# Decoupling the two spins with squares of Cholesky vectors: one N–H σ bond and one N–N π bond of isodiazene with its N1–H4 bond stretched to 1.45 Å

Isodiazene (H₂N₂, SMILES [NH2+]=[N-], with its heavy atoms numbered from the left), with its N1–H4 bond stretched from 1.06 to 1.45 Å. Bond lengths in Å: N1–N2 1.19. We keep 4 electrons in 4 localized RHF/6-31G orbitals, and freeze the other 12. Filled in the mean field: 1 = σ(N1–H4), 2 = π(N1–N2). Empty: 3 = π*(N1–N2), 4 = σ*(N1–H4). The exchange integrals (pq|pq) listed below are rounded up, to keep the repulsion positive.

H = Σ h_pq E_pq + ½ Σ (pq|rs) (E_pq E_rs − δ_qr E_ps), where E_pq = a†_p↑ a_q↑ + a†_p↓ a_q↓. It is defined by these rounded integrals, in millihartree, with h_pq = h_qp and (pq|rs) = (qp|rs) = (rs|pq). Any others are zero.
h11 = −2094, h22 = −1992, h33 = −1382, h44 = −1534, h14 = −302, h23 = −262
(11|11) = 591, (11|22) = 447, (11|33) = 364, (11|44) = 548, (22|22) = 564, (22|33) = 514, (22|44) = 425, (33|33) = 626, (33|44) = 375, (44|44) = 554
(12|12) = 26, (13|13) = 13, (14|14) = 163, (23|23) = 145, (24|24) = 15, (34|34) = 12
(11|14) = 57, (11|23) = 104, (22|14) = 131, (22|23) = 71, (33|14) = 96, (33|23) = −69, (44|14) = 17, (44|23) = 76
(12|13) = 17, (12|24) = 17, (12|34) = 13, (13|24) = 12, (13|34) = 9, (14|23) = 50, (24|34) = 9

Proved bounds are rounded outwards, and the gaps between them come from the printed numbers. Means, estimates and other approximate numbers below are rounded one at a time, so a list of them can miss its exact total in the last digit, and one that shows as zero may just be small. The bounds and gains that are used to compare choices come from unrounded coefficients, so a proof with rounded ones can differ from them. Choices that are combined are tuned again together, so their gains do not simply add.

The aim is to bound the lowest energy E of 4 electrons from below. Every level has a state with two electrons of each spin. One spin then has 6 states, against 36 for both together. So the plan is to pay for the repulsion between opposite spins with squares, and to solve what is left for each spin exactly.

## A trial state

H is small enough to diagonalize numerically, so we use the ground state and its energy to choose a short trial state, allowing up to seven configurations and 26 determinants in all. For an upper bound, mix these configurations, where |2↑↓0⟩ means a†_1↑ a†_1↓ a†_2↑ a†_3↓ acting on the vacuum, and so on:
φ1 = |2200⟩
φ2 = |0202⟩
φ3 = |2020⟩
φ4 = |↑↑↓↓⟩ − 2|↑↓↑↓⟩ + |↑↓↓↑⟩ + |↓↑↑↓⟩ − 2|↓↑↓↑⟩ + |↓↓↑↑⟩
φ5 = |2↑↓0⟩ − |2↓↑0⟩
φ6 = |0022⟩
The determinant |2200⟩ has the energy −2·2094 − 2·1992 + 591 + 564 + 4·447 − 2·26 = −5281. By the Slater–Condon rules, the lower triangle of ⟨φi|H + 5281|φj⟩ is
φ1: 0
φ2: 163, 1017
φ3: 145, 0, 976
φ4: 300, 222, 222, 13164
φ5: 0, 0, −280, −210, 1104
φ6: 0, 145, 163, 300, 0, 2105
Take ψ = 100 φ1 − 15 φ2 − 15 φ3 − 2 φ4 − 4 φ5 + 2 φ6. Then ⟨ψ|H + 5281|ψ⟩ = −548035 and ⟨ψ|ψ⟩ = 10534, so E ≤ −5281 − 548035/10534 ≤ −5333.0.

## The repulsion between the spins

For one spin, let δn1 be the occupation of orbital 1 less its value in φ1, let T12 = a†_1 a_2 + a†_2 a_1, and so on, and let X_pq be δn_p for p = q and T_pq for p < q. Then
H = −2049 + H↑ + H↓ + C, with C = Σ (pq|rs) X_pq↑ X_rs↓.
Here H↑ has all the terms that act only on up electrons, along with the mean field of the down electrons in φ1, and likewise H↓. Eliminate δn4, since the δn add up to zero, and factorize C by Cholesky's method, each time taking the largest remaining diagonal element among the T that excite φ1. With the vectors rounded, and their weights lowered to keep the rest positive,
C = 162 L1↑ L1↓ + 128 L2↑ L2↓ + 14 L3↑ L3↓ + 4 L4↑ L4↓ + C′
L1 = T14 + 0.25 δn1 + 0.7 δn2 + 0.48 δn3 + 0.31 T23
L2 = T23 + 0.12 δn1 − 0.31 δn2 − 1.31 δn3
L3 = T24 + 1.13 T12 + 0.8 T13 + 0.6 T34
L4 = T13 + 1.08 T12 + 0.2 T24 + 0.56 T34
Exact elimination shows that the matrix of C′ is positive too, so C′ is a sum of more such terms.

## The plain squares

The square (L↑ + L↓)² shows that L↑ L↓ ≥ −½ L↑² − ½ L↓². Using this for every term cancels the repulsion within each spin too, and leaves each spin the one-electron operator
F = −1784 − 414.5 δn1 − 345 δn2 − 24 δn3 + 40 δn4 + 24 T14 + 74 T23
Its lowest eigenvalue, rounded down and checked in exact arithmetic, gives Onsager's bound, E ≥ −2049 − 2·1801.6 = −5652.2, which is about 319.2 below the upper bound. In φ1, each T_ia from a filled to an empty orbital has ⟨T_ia²⟩ = 1, so these squares have the mean Σ (ia|ia) = 13 + 163 + 145 + 15 = 336.

## Squares that nearly vanish

Let A be the anti-Hermitian partner of L, with a†_i a_a − a†_a a_i in place of each such T_ia, and no other terms. Then L + A annihilates φ1. For any w > 0 and any y,
w |L↑ + y A↑ + L↓/4w|² = ½ L↑ L↓ + w |L↑ + y A↑|² + L↓²/16w,
where |B|² = B†B, and the same square with the spins exchanged pays for the other half. The plain square has w = ¼ and y = 0. With y near 1, a larger w lowers φ1 less, but lowers the state that L excites more. Suppose that L has the weight K, and that the state excited by its first T lies Δ above φ1 in F. If nothing else mattered, the best values would be w = √(Δ² + K²)/4K and y = Δ/√(Δ² + K²), and would raise the bound by K + Δ − √(Δ² + K²).

That estimate takes each vector alone, and ignores all other states and terms. The last column is what each really adds to those above it, with every w and y tuned (computed, not proved).

| vector | K | Δ | estimated w | estimated gain | computed gain |
| --- | --- | --- | --- | --- | --- |
| L1 | 162 | 454.5 | 0.7 | 134.0 | 129.5 |
| L2 | 128 | 321 | 0.7 | 103.4 | 99.4 |
| L3 | 14 | 385 | 6.9 | 13.7 | 21.6 |
| L4 | 4 | 390.5 | 24.4 | 4.0 | 5.9 |

Treat L1, L2, L3 and L4, and keep the plain squares for the rest. Each spin is then left with the matrix F − Σ K (w |L + y A|² + L²/16w − ½ L²). Rounding can spoil the best w and y, so for a proof we tune them three times, with different safety margins, and keep the best rounded set.
Tuning gives (w, y) = (0.51, 0.91) for L1, (w, y) = (0.38, 1.04) for L2, (w, y) = (1.07, 1.17) for L3 and (w, y) = (3.1, 1.36) for L4. With one spin's occupations written in a row, the diagonal elements of its matrix are then about
1100: −1665, 1010: −1622, 0110: −1539, 1001: −1503, 0101: −1552, 0011: −1619
Its lowest eigenvector has a weight of about 0.83 on the mean field, and its lowest eigenvalue is at least −1673.4. So E ≥ −2049 − 2·1673.4 = −5395.8.

The lower bound is at most 62.8 below the upper bound. Evaluating each nonnegative part in ψ shows where that slack lies.

| part | slack |
| --- | --- |
| the squares for L1 | 6.8 |
| the squares for L2 | 22.1 |
| the squares for L3 | 4.0 |
| the squares for L4 | 3.6 |
| the plain squares for the rest of C | 6.0 |
| each spin's matrix, above its lowest eigenvalue | 20.3 |

## Recentring

Each spin can now move away from the mean field without paying for the repulsion between the two spins' displacements. To make it pay, measure each X from a new centre x. Then
C = Σ (pq|rs) [(X↑ − x)_pq (X↓ − x)_rs + x_pq (X↑ + X↓ − x)_rs].
Treat the first term as before, with the same A, and give each spin its own linear term and half of the constant. The best centres are the means of the X in the lowest state, or mixture of states, that results.

In the present eigenvector, the largest means are about −0.15 for δn2, −0.27 for T14 and −0.69 for T23. A numerical search leads to the centres −0.03 for δn1, −0.06 for δn2, 0.06 for δn3, 0.03 for δn4, 0.01 for T14 and −0.02 for T23.
Tuning gives (w, y) = (0.64, 0.84) for L1, (w, y) = (0.52, 0.86) for L2, (w, y) = (1.42, 1.15) for L3 and (w, y) = (1.06, 1.01) for L4. With one spin's occupations written in a row, the diagonal elements of its matrix are then about
1100: −1658, 1010: −1627, 0110: −1485, 1001: −1528, 0101: −1584, 0011: −1654
Its lowest eigenvector has a weight of about 0.00 on the mean field, and its lowest eigenvalue is at least −1658. So E ≥ −2049 − 2·1658 = −5365.

The lower bound is at most 32.0 below the upper bound. Evaluating each nonnegative part in ψ shows where that slack lies.

| part | slack |
| --- | --- |
| the squares for L1 | 4.7 |
| the squares for L2 | 13.4 |
| the squares for L3 | 3.8 |
| the squares for L4 | 0.8 |
| the plain squares for the rest of C | 6.0 |
| each spin's matrix, above its lowest eigenvalue | 3.3 |

## Result

So −5365.0 ≤ E ≤ −5333.0 is proved for this Hamiltonian. The window is 32.0 millihartree wide, against the 52 by which the upper bound lies below the mean-field determinant. Diagonalizing in floating point gives E ≈ −5333.5, which isn't part of the proof.

# The same method for 4 electrons in 4 orbitals of isodiazene with its N1–H4 bond stretched to 2.05 Å

Isodiazene (H₂N₂, SMILES [NH2+]=[N-], with its heavy atoms numbered from the left), with its N1–H4 bond stretched from 1.06 to 2.05 Å. Bond lengths in Å: N1–N2 1.19; N1–H3 1.06. We keep 4 electrons in 4 localized RHF/6-31G orbitals, and freeze the other 12. Filled in the mean field: 1 = σ(H3–N1–H4), 2 = π(N1–N2). Empty: 3 = π*(N1–N2), 4 = σ*(N2–N1–H4). The exchange integrals (pq|pq) listed below are rounded up, to keep the repulsion positive.

H = Σ h_pq E_pq + ½ Σ (pq|rs) (E_pq E_rs − δ_qr E_ps), where E_pq = a†_p↑ a_q↑ + a†_p↓ a_q↓. It is defined by these rounded integrals, in millihartree, with h_pq = h_qp and (pq|rs) = (qp|rs) = (rs|pq). Any others are zero.
h11 = −1907, h22 = −1952, h33 = −1454, h44 = −1395, h14 = 290, h23 = −240
(11|11) = 482, (11|22) = 416, (11|33) = 365, (11|44) = 400, (22|22) = 552, (22|33) = 533, (22|44) = 399, (33|33) = 610, (33|44) = 398, (44|44) = 458
(12|12) = 15, (13|13) = 8, (14|14) = 104, (23|23) = 163, (24|24) = 13, (34|34) = 15
(11|14) = −78, (11|23) = 97, (22|14) = −109, (22|23) = 56, (33|14) = −86, (33|23) = −54, (44|14) = −16, (44|23) = 34
(12|13) = 10, (12|24) = −7, (12|34) = −7, (13|24) = −6, (13|34) = −4, (14|23) = −47, (24|34) = 4

The aim is to bound the lowest energy E of 4 electrons from below. Every level has a state with two electrons of each spin. One spin then has 6 states, against 36 for both together.

## A trial state

H is small enough to diagonalize numerically, so we use the ground state and its energy to choose a short trial state, allowing up to seven configurations and 26 determinants in all. For an upper bound, mix these configurations, where |2↑↓0⟩ means a†_1↑ a†_1↓ a†_2↑ a†_3↓ acting on the vacuum, and so on:
φ1 = |2200⟩
φ2 = |2020⟩
φ3 = |0202⟩
φ4 = |↑↑↓↓⟩ − 2|↑↓↑↓⟩ + |↑↓↓↑⟩ + |↓↑↑↓⟩ − 2|↓↑↓↑⟩ + |↓↓↑↑⟩
φ5 = |2↑↓0⟩ − |2↓↑0⟩
φ6 = |0022⟩
The determinant |2200⟩ has the energy −2·1907 − 2·1952 + 482 + 552 + 4·416 − 2·15 = −5050. By the Slater–Condon rules, the lower triangle of ⟨φi|H + 5050|φj⟩ is
φ1: 0
φ2: 163, 864
φ3: 104, 0, 936
φ4: −282, −240, −240, 11766
φ5: 0, −220, 0, 144, 1094
φ6: 0, 104, 163, −282, 0, 1982
Take ψ = 50 φ1 − 9 φ2 − 5 φ3 + φ4 − 2 φ5 + φ6. Then ⟨ψ|H + 5050|ψ⟩ = −121234 and ⟨ψ|ψ⟩ = 2627, so E ≤ −5050 − 121234/2627 ≤ −5096.1.

## The repulsion between the spins

For one spin, let δn1 be the occupation of orbital 1 less its value in φ1, let T12 = a†_1 a_2 + a†_2 a_1, and so on, and let X_pq be δn_p for p = q and T_pq for p < q. Then
H = −1866 + H↑ + H↓ + C, with C = Σ (pq|rs) X_pq↑ X_rs↓.
Eliminate δn4, since the δn add up to zero, and factorize C by Cholesky's method, each time taking the largest remaining diagonal element among the T that excite φ1. With the vectors rounded, and their weights lowered to keep the rest positive,
C = 162 L1↑ L1↓ + 89 L2↑ L2↓ + 12 L3↑ L3↓ + 5 L4↑ L4↓ + C′
L1 = T23 + 0.39 δn1 + 0.13 δn2 − 0.54 δn3 − 0.29 T14
L2 = T14 − 0.48 δn1 − 0.96 δn2 − 1.06 δn3
L3 = T24 − 0.54 T12 − 0.46 T13 + 0.31 T34
L4 = T13 + 1.29 T12 − 0.09 T24 − 0.42 T34
Exact elimination shows that the matrix of C′ is positive too, so C′ is a sum of more such terms.

## The plain squares

The square (L↑ + L↓)² shows that L↑ L↓ ≥ −½ L↑² − ½ L↓². Using this for every term cancels the repulsion within each spin too, and leaves each spin the one-electron operator
F = −1736 − 415.5 δn1 − 387.5 δn2 − 56 δn3 − 92 δn4 − 31.5 T14 + 58 T23
Its lowest eigenvalue, rounded down and checked in exact arithmetic, gives Onsager's bound, E ≥ −1866 − 2·1748.9 = −5363.8, which is about 267.7 below the upper bound. In φ1, each T_ia from a filled to an empty orbital has ⟨T_ia²⟩ = 1, so these squares have the mean Σ (ia|ia) = 8 + 104 + 163 + 13 = 288.

## Squares that nearly vanish

The last column is what each really adds to those above it, with every w and y tuned (computed, not proved).

| vector | K | Δ | estimated w | estimated gain | computed gain |
| --- | --- | --- | --- | --- | --- |
| L1 | 162 | 331.5 | 0.6 | 124.5 | 125.7 |
| L2 | 89 | 323.5 | 0.9 | 77.0 | 68.2 |
| L3 | 12 | 295.5 | 6.2 | 11.8 | 12.8 |
| L4 | 5 | 359.5 | 18.0 | 5.0 | 6.5 |

Treat L1, L2, L3 and L4, and keep the plain squares for the rest.
Tuning gives (w, y) = (0.42, 0.86) for L1, (w, y) = (0.62, 0.99) for L2, (w, y) = (1.26, 1.19) for L3 and (w, y) = (1.1, 1.35) for L4. With one spin's occupations written in a row, the diagonal elements of its matrix are then about
1100: −1633, 1010: −1558, 0110: −1440, 1001: −1533, 0101: −1571, 0011: −1583
Its lowest eigenvector has a weight of about 0.87 on the mean field, and its lowest eigenvalue is at least −1642.3. So E ≥ −1866 − 2·1642.3 = −5150.6.

The lower bound is at most 54.5 below the upper bound.

| part | slack |
| --- | --- |
| the squares for L1 | 14.9 |
| the squares for L2 | 6.5 |
| the squares for L3 | 2.3 |
| the squares for L4 | 2.2 |
| the plain squares for the rest of C | 7.5 |
| each spin's matrix, above its lowest eigenvalue | 21.0 |
| rounding of the total and of the rows above | 0.1 |

## Recentring

Each spin can now move away from the mean field without paying for the repulsion between the two spins' displacements. To make it pay, measure each X from a new centre x.

In the present eigenvector, the largest means are about −0.10 for δn2, 0.30 for T14 and −0.53 for T23. A numerical search leads to the centres −0.04 for δn1, −0.04 for δn2, 0.04 for δn3, 0.04 for δn4, −0.01 for T14 and −0.03 for T23.
Tuning gives (w, y) = (0.57, 0.77) for L1, (w, y) = (0.68, 0.9) for L2, (w, y) = (1.14, 1.22) for L3 and (w, y) = (0.95, 0.96) for L4. With one spin's occupations written in a row, the diagonal elements of its matrix are then about
1100: −1630, 1010: −1592, 0110: −1411, 1001: −1524, 0101: −1555, 0011: −1597
Its lowest eigenvector has a weight of about 0.99 on the mean field, and its lowest eigenvalue is at least −1630.8. So E ≥ −1866 − 2·1630.8 = −5127.6.

The lower bound is at most 31.5 below the upper bound.

| part | slack |
| --- | --- |
| the squares for L1 | 10.5 |
| the squares for L2 | 6.1 |
| the squares for L3 | 2.7 |
| the squares for L4 | 1.3 |
| the plain squares for the rest of C | 7.5 |
| each spin's matrix, above its lowest eigenvalue | 3.3 |
| rounding of the total and of the rows above | 0.1 |

## Result

So −5127.6 ≤ E ≤ −5096.1 is proved for this Hamiltonian. The window is 31.5 millihartree wide, against the 46.1 by which the upper bound lies below the mean-field determinant. Diagonalizing in floating point gives E ≈ −5096.8, which isn't part of the proof.

# The same method for 4 electrons in 4 orbitals of isodiazene with its N1–H4 bond stretched to 2.45 Å

Isodiazene (H₂N₂, SMILES [NH2+]=[N-], with its heavy atoms numbered from the left), with its N1–H4 bond stretched from 1.06 to 2.45 Å. Bond lengths in Å: N1–N2 1.19; N1–H3 1.06. We keep 4 electrons in 4 localized RHF/6-31G orbitals, and freeze the other 12. Filled in the mean field: 1 = σ(H3–N1–H4), 2 = π(N1–N2). Empty: 3 = π*(N1–N2), 4 = σ*(N2–N1–H4). The exchange integrals (pq|pq) listed below are rounded up, to keep the repulsion positive.

H = Σ h_pq E_pq + ½ Σ (pq|rs) (E_pq E_rs − δ_qr E_ps), where E_pq = a†_p↑ a_q↑ + a†_p↓ a_q↓. It is defined by these rounded integrals, in millihartree, with h_pq = h_qp and (pq|rs) = (qp|rs) = (rs|pq). Any others are zero.
h11 = −2140, h22 = −1996, h33 = −1540, h44 = −1384, h14 = −275, h23 = −246
(11|11) = 557, (11|22) = 436, (11|33) = 396, (11|44) = 366, (22|22) = 546, (22|33) = 540, (22|44) = 390, (33|33) = 603, (33|44) = 405, (44|44) = 430
(12|12) = 19, (13|13) = 13, (14|14) = 73, (23|23) = 170, (24|24) = 12, (34|34) = 16
(11|14) = 106, (11|23) = 107, (22|14) = 86, (22|23) = 46, (33|14) = 65, (33|23) = −44, (44|14) = 14, (44|23) = 13
(12|13) = 14, (12|24) = 4, (12|34) = 6, (13|24) = 5, (13|34) = 2, (14|23) = 51, (24|34) = 1

The aim is to bound the lowest energy E of 4 electrons from below. Every level has a state with two electrons of each spin. One spin then has 6 states, against 36 for both together.

## A trial state

H is small enough to diagonalize numerically, so we use the ground state and its energy to choose a short trial state, allowing up to seven configurations and 26 determinants in all. For an upper bound, mix these configurations, where |2↑↓0⟩ means a†_1↑ a†_1↓ a†_2↑ a†_3↓ acting on the vacuum, and so on:
φ1 = |2200⟩
φ2 = |2020⟩
φ3 = |↑↑↓↓⟩ − |↑↓↑↓⟩ − |↓↑↓↑⟩ + |↓↓↑↑⟩
φ4 = |0202⟩
φ5 = |2↑↓0⟩ − |2↓↑0⟩
φ6 = |0022⟩
φ7 = |↑02↓⟩ − |↓02↑⟩
The determinant |2200⟩ has the energy −2·2140 − 2·1996 + 557 + 546 + 4·436 − 2·19 = −5463. By the Slater–Condon rules, the lower triangle of ⟨φi|H + 5463|φj⟩ is
φ1: 0
φ2: 170, 821
φ3: 194, 192, 4596
φ4: 73, 0, 192, 1215
φ5: 0, −180, −84, 0, 1092
φ6: 0, 73, 194, 170, 0, 2236
φ7: 0, −82, −710, 0, 194, −266, 2948
Take ψ = 100 φ1 − 20 φ2 − 3 φ3 − 5 φ4 − 3 φ5 + φ6 − φ7. Then ⟨ψ|H + 5463|ψ⟩ = −460189 and ⟨ψ|ψ⟩ = 10482, so E ≤ −5463 − 460189/10482 ≤ −5506.9.

## The repulsion between the spins

For one spin, let δn1 be the occupation of orbital 1 less its value in φ1, let T12 = a†_1 a_2 + a†_2 a_1, and so on, and let X_pq be δn_p for p = q and T_pq for p < q. Then
H = −1975 + H↑ + H↓ + C, with C = Σ (pq|rs) X_pq↑ X_rs↓.
Eliminate δn4, since the δn add up to zero, and factorize C by Cholesky's method, each time taking the largest remaining diagonal element among the T that excite φ1. With the vectors rounded, and their weights lowered to keep the rest positive,
C = 169 L1↑ L1↓ + 57 L2↑ L2↓ + 12 L3↑ L3↓ + 10 L4↑ L4↓ + C′
L1 = T23 + 0.55 δn1 + 0.19 δn2 − 0.34 δn3 + 0.3 T14
L2 = T14 + 1.11 δn1 + 1.08 δn2 + 1.18 δn3 + 0.01 T23
L3 = T13 + 1.08 T12 + 0.38 T24 + 0.15 T34
L4 = T24 − 0.09 T12 + 0.04 T13 + 0.03 T34
Exact elimination shows that the matrix of C′ is positive too, so C′ is a sum of more such terms.

## The plain squares

The square (L↑ + L↓)² shows that L↑ L↓ ≥ −½ L↑² − ½ L↓². Using this for every term cancels the repulsion within each spin too, and leaves each spin the one-electron operator
F = −1878 − 485 δn1 − 405.5 δn2 − 69 δn3 − 137.5 δn4 + 46 T14 + 51.5 T23
Its lowest eigenvalue, rounded down and checked in exact arithmetic, gives Onsager's bound, E ≥ −1975 − 2·1891.7 = −5758.4, which is about 251.5 below the upper bound. In φ1, each T_ia from a filled to an empty orbital has ⟨T_ia²⟩ = 1, so these squares have the mean Σ (ia|ia) = 13 + 73 + 170 + 12 = 268.

## Squares that nearly vanish

The last column is what each really adds to those above it, with every w and y tuned (computed, not proved).

| vector | K | Δ | estimated w | estimated gain | computed gain |
| --- | --- | --- | --- | --- | --- |
| L1 | 169 | 336.5 | 0.6 | 128.9 | 127.8 |
| L2 | 57 | 347.5 | 1.5 | 52.4 | 51.5 |
| L3 | 12 | 416 | 8.7 | 11.8 | 20.2 |
| L4 | 10 | 268 | 6.7 | 9.8 | 7.2 |

Treat L1, L2, L3 and L4, and keep the plain squares for the rest.
Tuning gives (w, y) = (0.45, 0.85) for L1, (w, y) = (0.69, 1.05) for L2, (w, y) = (1.66, 1.45) for L3 and (w, y) = (1.35, 0.97) for L4. With one spin's occupations written in a row, the diagonal elements of its matrix are then about
1100: −1784, 1010: −1734, 0110: −1600, 1001: −1709, 0101: −1672, 0011: −1765
Its lowest eigenvector has a weight of about 0.89 on the mean field, and its lowest eigenvalue is at least −1788.4. So E ≥ −1975 − 2·1788.4 = −5551.8.

The lower bound is at most 44.9 below the upper bound.

| part | slack |
| --- | --- |
| the squares for L1 | 9.5 |
| the squares for L2 | 7.3 |
| the squares for L3 | 9.5 |
| the squares for L4 | 1.0 |
| the plain squares for the rest of C | 6.0 |
| each spin's matrix, above its lowest eigenvalue | 11.5 |
| rounding of the total and of the rows above | 0.1 |

## Recentring

Each spin can now move away from the mean field without paying for the repulsion between the two spins' displacements. To make it pay, measure each X from a new centre x.

In the present eigenvector, the largest means are about −0.09 for δn2, −0.21 for T14 and −0.49 for T23. A numerical search leads to the centres −0.02 for δn1, −0.05 for δn2, 0.05 for δn3, 0.02 for δn4, −0.01 for T14 and −0.01 for T23.
Tuning gives (w, y) = (0.56, 0.78) for L1, (w, y) = (0.75, 0.95) for L2, (w, y) = (1.03, 1.14) for L3 and (w, y) = (0.88, 0.98) for L4. With one spin's occupations written in a row, the diagonal elements of its matrix are then about
1100: −1778, 1010: −1751, 0110: −1516, 1001: −1665, 0101: −1648, 0011: −1696
Its lowest eigenvector has a weight of about 0.98 on the mean field, and its lowest eigenvalue is at least −1779.8. So E ≥ −1975 − 2·1779.8 = −5534.6.

The lower bound is at most 27.7 below the upper bound.

| part | slack |
| --- | --- |
| the squares for L1 | 7.1 |
| the squares for L2 | 6.6 |
| the squares for L3 | 3.2 |
| the squares for L4 | 1.4 |
| the plain squares for the rest of C | 6.0 |
| each spin's matrix, above its lowest eigenvalue | 3.3 |
| rounding of the total and of the rows above | 0.1 |

## Result

So −5534.6 ≤ E ≤ −5506.9 is proved for this Hamiltonian. The window is 27.7 millihartree wide, against the 43.9 by which the upper bound lies below the mean-field determinant. Diagonalizing in floating point gives E ≈ −5507.5, which isn't part of the proof.